A lower bound worked in full for the pyrrolide ion (C₄H₄N⁻), (4e, 4o)

The model geometry is planar C2v, with these bond lengths in Å: C1–C2 1.40; C1–C4, C2–C3 1.38; C3–N, C4–N 1.35; C1–H1, C2–H2 1.09; C3–H3, C4–H4 1.09. Angles: C4–C1–C2 105°, H1–C1–C2 127°, H4–C4–C1 128°. H is the Coulomb Hamiltonian of 4 electrons in the 4 natural orbitals of a ¹A₁ CASSCF/cc-pVDZ solution, with 16 inner orbitals (9 a₁, 1 b₁, 6 b₂) kept full.

Orbitals (C2v labels; main atomic weights):
1 (a₂): π(C2–C3, C1–C4); C3/C4 2p 68%, C1/C2 2p 30%
2 (b₁): π(C–N); N 2p 61%, C3/C4 2p 26%
3 (b₁): π*(C–N); C3/C4 2p 52%, N 2p 37%
4 (a₂): π*(C–C); C1/C2 2p 61%, C3/C4 2p 31%

With E_pq = Σ_σ a†_pσ a_qσ, and leaving out the constant energy of the nuclei and inner orbitals, H = Σ h_pq E_pq + ½ Σ (pq|rs)(E_pq E_rs − δ_qr E_ps). The integrals below, rounded to whole millihartrees (mEh), define this finite model, whose lower bounds say nothing about the continuum. Those not related to them by permutation symmetry are zero.
h₁₁ = −988, h₂₂ = −1199, h₃₃ = −803, h₄₄ = −628, h₁₄ = 106, h₂₃ = −113
(11|11) = 342, (22|22) = 456, (33|33) = 429, (44|44) = 352, (11|22) = 306, (11|33) = 325, (11|44) = 333, (22|33) = 427, (22|44) = 299, (33|44) = 312
(12|12) = 30, (13|13) = 59, (14|14) = 72, (23|23) = 115, (24|24) = 41, (34|34) = 45
(11|14) = −23, (11|23) = −22, (12|13) = −38, (12|24) = −25, (12|34) = 26, (13|24) = 37, (13|34) = −44, (14|22) = −53, (14|23) = −12, (14|33) = −57, (14|44) = 6, (22|23) = 114, (23|33) = 87, (23|44) = −24, (24|34) = −39

Enclose its lowest singlet energy E by a trial state and a certificate short enough to check.

Energy bounds are rounded outwards (lower ones down, upper ones up), and floors on eigenvalues and the certificate's constant are rounded down. Gaps come from the printed energies.

The determinant Φ with occupations |2200⟩ has E₀ = 2h₁₁ + 2h₂₂ + (11|11) + (22|22) + 4(11|22) − 2(12|12) = −2412. These orthogonal functions have its spin:
E₃₂²Φ/2, with coupling to Φ (23|23) = 115, lies −2h₂₂ + 2h₃₃ − (22|22) + (33|33) − 4(11|22) + 4(11|33) + 2(12|12) − 2(13|13) = 783 above it
E₃₁E₄₂Φ, with squared norm 4 and coupling to Φ 4(13|24) − 2(14|23) = 172
E₄₁²Φ/2, with coupling to Φ (14|14) = 72
E₃₁²Φ/2, with coupling to Φ (13|13) = 59
E₃₁²E₄₂²Φ/4, with coupling to Φ 0
On Φ and these, H − E₀ has the lower triangle [0; 115, 783; 172, −28, 3060; 72, 0, −28, 680; 59, 30, 96, 45, 771; 0, 72, 172, 115, 41, 1489]. The coefficients 1, −0.14, −0.06, −0.1, −0.06, 0.02 give E ≤ −2412 − 38.2316/1.048 ≤ −2448.48. Full CI, which is numerically exact, gives E ≤ −2449.345, so the correlation energy E₀ − E is 37.345 mEh.

On 4 electrons, H is a sum over pairs of K = (h + h′)/3 + v, where h and h′ act on the pair's two electrons and v is their repulsion. A singlet has on average 3 singlet and 3 triplet pairs. Each costs at least K's lowest eigenvalue for its spin (the D condition). The normalized pair 11 has 2×(−988)/3 + 342 = −316.7, and 12 has (−988 − 1199)/3 + 306 ± 30. Here are K's blocks, as rounded lower triangles, each with a floor on its eigenvalues that was proved by exact elimination.
Singlet 11, 14, 22, 23, 33, 44: [−316.7; 17.4, −133.7; 30.0, −35.4, −343.3; −53.7, 63.0, 108.0, −125.3; 59.0, −62.2, 115.0, 69.8, −106.3; 72.0, 58.5, 41.0, −55.2, 45.0, −66.7] ≥ −432.1
Singlet 12, 13, 24, 34: [−393.0; −97.7, −213.0; −42.7, 14.0, −269.0; 25.0, −65.7, −100.7, −120.0] ≥ −444.2
Triplet 12, 13, 24, 34: [−453.0; −21.7, −331.0; −7.3, 38.0, −351.0; 49.0, −22.3, −22.7, −210.0] ≥ −464.8
Triplet 14, 23: [−277.7; −11.0, −355.3] ≥ −356.9
So E ≥ −3×444.2 − 3×464.8 = −2727.0, a gap of 743% of the correlation energy.

Holes give the Q condition. The full shell has the Fock elements F₁₁ = −988 + 342 + 2×306 − 30 + 2×325 − 59 + 2×333 − 72 = 1121, F₂₂ = −1199 + 456 + 2×306 − 30 + 2×427 − 115 + 2×299 − 41 = 1135, F₃₃ = −803 + 429 + 2×325 − 59 + 2×427 − 115 + 2×312 − 45 = 1535, F₄₄ = −628 + 352 + 2×333 − 72 + 2×299 − 41 + 2×312 − 45 = 1454, F₁₄ = −62 and F₂₃ = 73, and the energy tr(h + F) = 1627. Its 4 holes have −F for h and the same repulsion, and form 3 singlet and 3 triplet pairs.
Singlet 11, 14, 22, 23, 33, 44: [−405.3; −3.3, −453.3; 30.0, −35.4, −300.7; −53.7, 63.0, 126.8, −348.0; 59.0, −62.2, 115.0, 88.6, −594.3; 72.0, 37.7, 41.0, −55.2, 45.0, −617.3] ≥ −711.4
Singlet 12, 13, 24, 34: [−416.0; −84.3, −501.3; −57.3, 14.0, −523.0; 25.0, −80.3, −87.3, −639.3] ≥ −710.1
Triplet 12, 13, 24, 34: [−476.0; −8.3, −619.3; 7.3, 38.0, −605.0; 49.0, −7.7, −9.3, −729.3] ≥ −739.4
Triplet 14, 23: [−597.3; −11.0, −578.0] ≥ −602.4
So E ≥ 1627 − 3×711.4 − 3×739.4 = −2725.4, a gap of 739%.

Subtracting squares first does better. Let γ_pq = ⟨E_pq⟩ and Γ_pq,rs = Σ_στ ⟨a†_pσ a†_qτ a_sτ a_rσ⟩ = Γ_qp,sr = Γ_rs,pq in a real state, so that ⟨H⟩ = Σ h_pq γ_pq + ½ Σ (pr|qs) Γ_pq,rs. ‖B‖² is ⟨B†B⟩ summed over any spin components, P†_pq = a†_p↑a†_q↓ + a†_q↑a†_p↓ (one term if p = q), and σ_pq = a†_p σ a_q with Pauli's matrices.
s₁ = ‖P†₂₂ + 0.87P†₂₃ + 0.16P†₃₃‖² = 2.5394 − 1.7569γ₂₂ − 0.7825γ₃₃ − 2.0184γ₂₃ + 0.5Γ₂₂,₂₂ + 0.7569Γ₂₃,₂₃ + 0.7569Γ₂₃,₃₂ + 0.0128Γ₃₃,₃₃ + 1.74Γ₂₂,₂₃ + 0.16Γ₂₂,₃₃ + 0.2784Γ₂₃,₃₃
s₂ = ‖P†₁₂ − 0.97P†₁₃ − 0.72P†₂₄ + 0.08P†₃₄‖² = 4.9314 − 1.9409γ₁₁ − 1.5184γ₂₂ − 0.9473γ₃₃ − 0.5248γ₄₄ + 1.5952γ₁₄ + 2.0552γ₂₃ + Γ₁₂,₁₂ + Γ₁₂,₂₁ + 0.9409Γ₁₃,₁₃ + 0.9409Γ₁₃,₃₁ + 0.5184Γ₂₄,₂₄ + 0.5184Γ₂₄,₄₂ + 0.0064Γ₃₄,₃₄ + 0.0064Γ₃₄,₄₃ − 1.94Γ₁₂,₁₃ − 1.44Γ₁₂,₂₄ − 1.94Γ₁₂,₃₁ + 0.16Γ₁₂,₃₄ − 1.44Γ₁₂,₄₂ + 0.16Γ₁₂,₄₃ + 1.3968Γ₁₃,₂₄ − 0.1552Γ₁₃,₃₄ + 1.3968Γ₁₃,₄₂ − 0.1552Γ₁₃,₄₃ − 0.1152Γ₂₄,₃₄ − 0.1152Γ₂₄,₄₃
s₃ = ‖P†₁₁ − 0.91P†₂₃ + 0.12P†₄₄ + 0.06P†₃₃‖² = 2.6742 − γ₁₁ − 0.8281γ₂₂ − 0.8317γ₃₃ − 0.0144γ₄₄ + 0.1092γ₂₃ + 0.5Γ₁₁,₁₁ + 0.8281Γ₂₃,₂₃ + 0.8281Γ₂₃,₃₂ + 0.0018Γ₃₃,₃₃ + 0.0072Γ₄₄,₄₄ − 1.82Γ₁₁,₂₃ + 0.06Γ₁₁,₃₃ + 0.12Γ₁₁,₄₄ − 0.1092Γ₂₃,₃₃ − 0.2184Γ₂₃,₄₄ + 0.0072Γ₃₃,₄₄
s₄ = ‖P†₂₂ + 0.89P†₁₁ + 0.21P†₃₃ + 0.13P†₄₄‖² = 1.8531 − 0.7921γ₁₁ − γ₂₂ − 0.0441γ₃₃ − 0.0169γ₄₄ + 0.39605Γ₁₁,₁₁ + 0.5Γ₂₂,₂₂ + 0.02205Γ₃₃,₃₃ + 0.00845Γ₄₄,₄₄ + 0.89Γ₁₁,₂₂ + 0.1869Γ₁₁,₃₃ + 0.1157Γ₁₁,₄₄ + 0.21Γ₂₂,₃₃ + 0.13Γ₂₂,₄₄ + 0.0273Γ₃₃,₄₄
s₅ = ‖E₁₃ + 0.79E₂₄ + 0.19E₃₁ + 0.17E₄₂‖² = 0.0361γ₁₁ + 0.0289γ₂₂ + γ₃₃ + 0.6241γ₄₄ + 1.0361Γ₁₃,₃₁ + 0.653Γ₂₄,₄₂ + 0.38Γ₁₁,₃₃ + 0.6402Γ₁₂,₃₄ + 1.6446Γ₁₄,₃₂ + 0.2686Γ₂₂,₄₄
s₆ = ‖E₁₄ − 0.86E₂₃ − 0.22E₃₂ + 0.19E₄₁‖² = 0.0361γ₁₁ + 0.0484γ₂₂ + 0.7396γ₃₃ + γ₄₄ + 1.0361Γ₁₄,₄₁ + 0.788Γ₂₃,₃₂ + 0.38Γ₁₁,₄₄ − 0.7668Γ₁₂,₄₃ − 1.8036Γ₁₃,₄₂ + 0.3784Γ₂₂,₃₃
s₇ = ‖σ₂₁ − 0.9σ₃₄ − 0.53σ₄₃ + 0.49σ₁₂‖² = 3γ₁₁ + 0.7203γ₂₂ + 0.8427γ₃₃ + 2.43γ₄₄ − 2.4802Γ₁₂,₁₂ − 1.2401Γ₁₂,₂₁ − 2.1818Γ₃₄,₃₄ − 1.0909Γ₃₄,₄₃ − 2.94Γ₁₁,₂₂ + 2.3194Γ₁₃,₂₄ + 4.6388Γ₁₃,₄₂ + 1.942Γ₁₄,₂₃ + 3.884Γ₁₄,₃₂ − 2.862Γ₃₃,₄₄
s₈ = ‖E₁₂ − 0.52E₂₄ − 0.3E₂₁ − 0.08E₃₁‖² = 0.0964γ₁₁ + γ₂₂ + 0.2704γ₄₄ + 0.312γ₁₄ + 1.09Γ₁₂,₂₁ + 0.0064Γ₁₃,₃₁ + 0.2704Γ₂₄,₄₂ − 0.6Γ₁₁,₂₂ − 0.16Γ₁₁,₂₃ + 0.312Γ₁₂,₂₄ + 0.048Γ₁₂,₃₁ + 0.0832Γ₁₂,₃₄ − 1.04Γ₁₄,₂₂
s₉ = ‖σ₂₃ + 0.68σ₁₄ − 0.19σ₃₂ − 0.13σ₄₁‖² = 0.0507γ₁₁ + 0.1083γ₂₂ + 3γ₃₃ + 1.3872γ₄₄ − 0.9586Γ₁₄,₁₄ − 0.4793Γ₁₄,₄₁ − 2.0722Γ₂₃,₂₃ − 1.0361Γ₂₃,₃₂ + 0.5304Γ₁₁,₄₄ + 1.0368Γ₁₂,₃₄ + 0.5184Γ₁₂,₄₃ − 2.8188Γ₁₃,₂₄ − 1.4094Γ₁₃,₄₂ + 1.14Γ₂₂,₃₃
s₁₀ = ‖E₂₁ + 0.2E₁₂ − 0.18E₂₄ − 0.03E₃₁‖² = 1.0009γ₁₁ + 0.04γ₂₂ + 0.0324γ₄₄ − 0.36γ₁₄ + 1.04Γ₁₂,₂₁ + 0.0009Γ₁₃,₃₁ + 0.0324Γ₂₄,₄₂ + 0.4Γ₁₁,₂₂ − 0.012Γ₁₁,₂₃ − 0.36Γ₁₂,₂₄ − 0.06Γ₁₂,₃₁ + 0.0108Γ₁₂,₃₄ − 0.072Γ₁₄,₂₂

In ⟨H⟩ − 101.4s₁ − 38s₂ − 38s₃ − 80.1s₄ − 55s₅ − 64s₆ − 8.9s₇ − 34s₈ − 18.8s₉ − 3s₁₀, these coefficients change:
constant: −2.5394×101.4 − 4.9314×38 − 2.6742×38 − 1.8531×80.1 ≥ −694.95
γ₁₁: −988 + 1.9409×38 + 38 + 0.7921×80.1 − 0.0361×55 − 0.0361×64 − 3×8.9 − 0.0964×34 − 0.0507×18.8 − 1.0009×3 ≈ −851.03
γ₂₂: −1199 + 1.7569×101.4 + 1.5184×38 + 0.8281×38 + 80.1 − 0.0289×55 − 0.0484×64 − 0.7203×8.9 − 34 − 0.1083×18.8 − 0.04×3 ≈ −898.84
γ₃₃: −803 + 0.7825×101.4 + 0.9473×38 + 0.8317×38 + 0.0441×80.1 − 55 − 0.7396×64 − 0.8427×8.9 − 3×18.8 ≈ −818.75
γ₄₄: −628 + 0.5248×38 + 0.0144×38 + 0.0169×80.1 − 0.6241×55 − 64 − 2.43×8.9 − 0.2704×34 − 1.3872×18.8 − 0.0324×3 ≈ −761.48
γ₁₄: 212 − 1.5952×38 − 0.312×34 + 0.36×3 ≈ 141.85
γ₂₃: −226 + 2.0184×101.4 − 2.0552×38 − 0.1092×38 ≈ −103.58
Γ₁₁,₁₁: 171 − 0.5×38 − 0.39605×80.1 ≈ 120.28
Γ₁₂,₁₂: 306 − 38 + 2.4802×8.9 ≈ 290.07
Γ₁₂,₂₁: 30 − 38 + 1.2401×8.9 − 1.09×34 − 1.04×3 ≈ −37.14
Γ₁₃,₁₃: 325 − 0.9409×38 ≈ 289.25
Γ₁₃,₃₁: 59 − 0.9409×38 − 1.0361×55 − 0.0064×34 − 0.0009×3 = −33.96
Γ₁₄,₁₄: 333 + 0.9586×18.8 ≈ 351.02
Γ₁₄,₄₁: 72 − 1.0361×64 + 0.4793×18.8 ≈ 14.7
Γ₂₂,₂₂: 228 − 0.5×101.4 − 0.5×80.1 = 137.25
Γ₂₃,₂₃: 427 − 0.7569×101.4 − 0.8281×38 + 2.0722×18.8 ≈ 357.74
Γ₂₃,₃₂: 115 − 0.7569×101.4 − 0.8281×38 − 0.788×64 + 1.0361×18.8 ≈ −24.17
Γ₂₄,₂₄: 299 − 0.5184×38 ≈ 279.3
Γ₂₄,₄₂: 41 − 0.5184×38 − 0.653×55 − 0.2704×34 − 0.0324×3 ≈ −23.91
Γ₃₃,₃₃: 214.5 − 0.0128×101.4 − 0.0018×38 − 0.02205×80.1 ≈ 211.37
Γ₃₄,₃₄: 312 − 0.0064×38 + 2.1818×8.9 ≈ 331.17
Γ₃₄,₄₃: 45 − 0.0064×38 + 1.0909×8.9 ≈ 54.47
Γ₄₄,₄₄: 176 − 0.0072×38 − 0.00845×80.1 ≈ 175.05
Γ₁₁,₂₂: 30 − 0.89×80.1 + 2.94×8.9 + 0.6×34 − 0.4×3 ≈ 4.08
Γ₁₁,₂₃: −76 + 1.82×38 + 0.16×34 + 0.012×3 ≈ −1.36
Γ₁₁,₃₃: 59 − 0.06×38 − 0.1869×80.1 − 0.38×55 ≈ 20.85
Γ₁₁,₄₄: 72 − 0.12×38 − 0.1157×80.1 − 0.38×64 − 0.5304×18.8 ≈ 23.88
Γ₁₂,₁₃: −44 + 1.94×38 = 29.72
Γ₁₂,₂₄: −50 + 1.44×38 − 0.312×34 + 0.36×3 ≈ −4.81
Γ₁₂,₃₁: −76 + 1.94×38 − 0.048×34 + 0.06×3 ≈ −3.73
Γ₁₂,₃₄: 74 − 0.16×38 − 0.6402×55 − 0.0832×34 − 1.0368×18.8 − 0.0108×3 ≈ 10.36
Γ₁₂,₄₂: −106 + 1.44×38 = −51.28
Γ₁₂,₄₃: −24 − 0.16×38 + 0.7668×64 − 0.5184×18.8 ≈ 9.25
Γ₁₃,₂₄: 52 − 1.3968×38 − 2.3194×8.9 + 2.8188×18.8 ≈ 31.27
Γ₁₃,₃₄: −88 + 0.1552×38 ≈ −82.1
Γ₁₃,₄₂: −24 − 1.3968×38 + 1.8036×64 − 4.6388×8.9 + 1.4094×18.8 ≈ 23.56
Γ₁₃,₄₃: −114 + 0.1552×38 ≈ −108.1
Γ₁₄,₂₂: −50 + 1.04×34 + 0.072×3 ≈ −14.42
Γ₁₄,₂₃: 52 − 1.942×8.9 ≈ 34.72
Γ₁₄,₃₂: 74 − 1.6446×55 − 3.884×8.9 ≈ −51.02
Γ₂₂,₂₃: 228 − 1.74×101.4 ≈ 51.56
Γ₂₂,₃₃: 115 − 0.16×101.4 − 0.21×80.1 − 0.3784×64 − 1.14×18.8 ≈ 36.31
Γ₂₂,₄₄: 41 − 0.13×80.1 − 0.2686×55 ≈ 15.81
Γ₂₃,₃₃: 174 − 0.2784×101.4 + 0.1092×38 ≈ 149.92
Γ₂₃,₄₄: −78 + 0.2184×38 ≈ −69.7
Γ₂₄,₃₄: −48 + 0.1152×38 ≈ −43.62
Γ₂₄,₄₃: −78 + 0.1152×38 ≈ −73.62
Γ₃₃,₄₄: 45 − 0.0072×38 − 0.0273×80.1 + 2.862×8.9 ≈ 68.01
Sharing each, unrounded, among its equal moments gives new integrals, and a new K.
Singlet 11, 14, 22, 23, 33, 44: [−326.80; 0.91, −171.78; 4.08, −10.20, −324.72; −0.96, −8.15, 12.05, −238.96; 20.85, −62.23, 36.31, 81.59, −123.10; 23.88, 41.92, 15.81, −49.29, 68.01, −157.55] ≥ −331.20
Singlet 12, 13, 24, 34: [−330.36; −4.27, −301.31; −4.40, 27.42, −298.04; 9.80, −71.46, −75.89, −141.10] ≥ −331.19
Triplet 12, 13, 24, 34: [−256.07; −0.54, −233.39; −0.41, 3.85, −250.23; 0.55, −10.64, −2.26, −250.04] ≥ −256.18
Triplet 14, 23: [−201.18; 42.87, −190.62] ≥ −239.10
So E ≥ −694.95 − 3×331.20 − 3×256.18 = −2457.09, a gap of 21%, and with the short trial state −2457.09 ≤ E ≤ −2448.48.

What each square buys, with the weights optimized afresh each time:
square | E ≥ with those up to it | E ≥ with all but it
s₁ | −2643.4 | −2608.7
s₂ | −2581.2 | −2531.3
s₃ | −2542.9 | −2484.2
s₄ | −2532.0 | −2529.0
s₅ | −2517.0 | −2490.9
s₆ | −2504.2 | −2502.5
s₇ | −2492.1 | −2494.7
s₈ | −2475.8 | −2484.8
s₉ | −2458.0 | −2464.9
s₁₀ | −2456.1 | −2458.0

A semidefinite program over all squares of aa, a†a† and a†a (DQG) certifies −2450.482 (a gap of 3.0%, in 0.06 s). Adding T1 and T2′, the sums of two squares of cubic operators whose three-electron terms cancel, gives −2449.347 (within 0.002 mEh).